Casimir bounds for V₇ as a 7-site fragment of the triangular lattice

All 7 sites are V⁴⁺ (s = 1/2). H = Σ J Sᵢ·Sⱼ over 8 bonds (model values, cm⁻¹):
J = 200 on 1–2, 5–7
J = 60 on 1–3, 2–3, 3–4, 4–6, 5–6, 6–7
Bound E₀, the lowest of its 128 energies, by splitting H into solvable pieces.

Bounds are rounded outwards (lower ones down, upper ones up). Gaps come from the printed bounds.

If H is a sum of pieces, E₀ is at least the sum of their lowest eigenvalues. S(A) sums the spins on the sites A, so S(A)² = Σ s(s+1) + 2Σ Sᵢ·Sⱼ. Two such spins of sizes a and b, coupled to c (written a ⊗ b → c), have S(A)·S(B) = [c(c+1) − a(a+1) − b(b+1)]/2. Images are under the 8 symmetries generated by (5 7), (1 2) and (1 5)(2 7)(3 6).

Minimizing each bond, E₀ ≥ −2×200×(1/2)×(1/2 + 1) − 6×60×(1/2)×(1/2 + 1) = −570. That would need S₃·S(1,2,4) = −3×0.75 = −2.25, below its minimum −1.25.

A star is a site with some of its neighbours. A linear program shares the couplings among stars:
  60 S₁·S(2,3) ≥ −60×(1/2)×(1 + 1) = −60; likewise S₂·S(1,3), S₅·S(6,7) and S₇·S(5,6)
  60 S₄·S(3,6) ≥ −60×(1/2)×(1 + 1) = −60
  80 S₁·S₂ ≥ −80×(1/2)×(1/2 + 1) = −60; likewise S₅·S₇
Pairs in several pieces get their full J: 80 + 2×60 = 200 on 1–2 (and pairs equivalent by symmetry). So E₀ ≥ −4×60 − 60 − 2×60 = −420. No weights do better: ⟨Sᵢ·Sⱼ⟩ = −0.75 on 1–2, 5–7; −0.25 on 1–3, 2–3, 5–6, 6–7; −0.5 on 3–4, 4–6 obeys all such inequalities at this energy. But it makes S(1,2,3)² = 2.25 + 2×(−0.75 − 2×0.25) = −0.25, below its minimum 0.75.

Adding triangles:
  30 S(1,2,3)² ≥ 30×(1/2)×(3/2) = 22.5; likewise S(5,6,7)²
  60 S₄·S(3,6) ≥ −60×(1/2)×(1 + 1) = −60
  140 S₁·S₂ ≥ −140×(1/2)×(1/2 + 1) = −105; likewise S₅·S₇
Pairs in several pieces get their full J: 140 + 60 = 200 on 1–2 (and pairs equivalent by symmetry). Subtract the squares' s(s+1) terms, 180×0.75 = 135. So E₀ ≥ 2×22.5 − 60 − 2×105 − 135 = −360.

Any state's mean energy bounds E₀ from above. A collinear state with 2, 4, 5 down frustrates 1–3, 6–7 and gives −2×50 − 4×15 + 2×15 = −130. In a coupled state Sᵢ acts as gᵢS(A) (projection theorem), with g = 1 at first. Joining A to B adds the energy K times the product S(A)·S(B), where K = Σ J gᵢgⱼ over the bonds between them:
  Align S(3,6) to 1: g = 1/2.
  S₁ with S₂, 1/2 ⊗ 1/2 → 0: product (0 − 0.75 − 0.75)/2 = −0.75, K = 200, energy −150.
  S₅ with S₇, 1/2 ⊗ 1/2 → 0: product (0 − 0.75 − 0.75)/2 = −0.75, K = 200, energy −150.
  S(3,6) with S₄, 1 ⊗ 1/2 → 1/2: product (0.75 − 2 − 0.75)/2 = −1, K = 2×60×(1/2) = 60, energy −60.
So E₀ ≤ −2×150 − 60 = −360, with S = 1/2 carried by S(3,4,6).

method | certified E₀ | relative gap to −360.00
8 bonds | ≥ −570.00 | 58%
+ 13 stars | ≥ −420.00 | 17%
+ 2 triangles | ≥ −360.00 | 0
SDP, ⟨O†O⟩ ≥ 0 for O linear in the spins (7 moments, <0.1 s) | ≥ −403.51 | 12%
SDP, O quadratic (30 moments, <0.1 s) | ≥ −360.001 | <0.001%
collinear | ≤ −130.00 | 64%
coupled | ≤ −360.00 | 0

The bounds meet: E₀ = −360 cm⁻¹ exactly, and the coupled state minimizes every piece of the last split at once.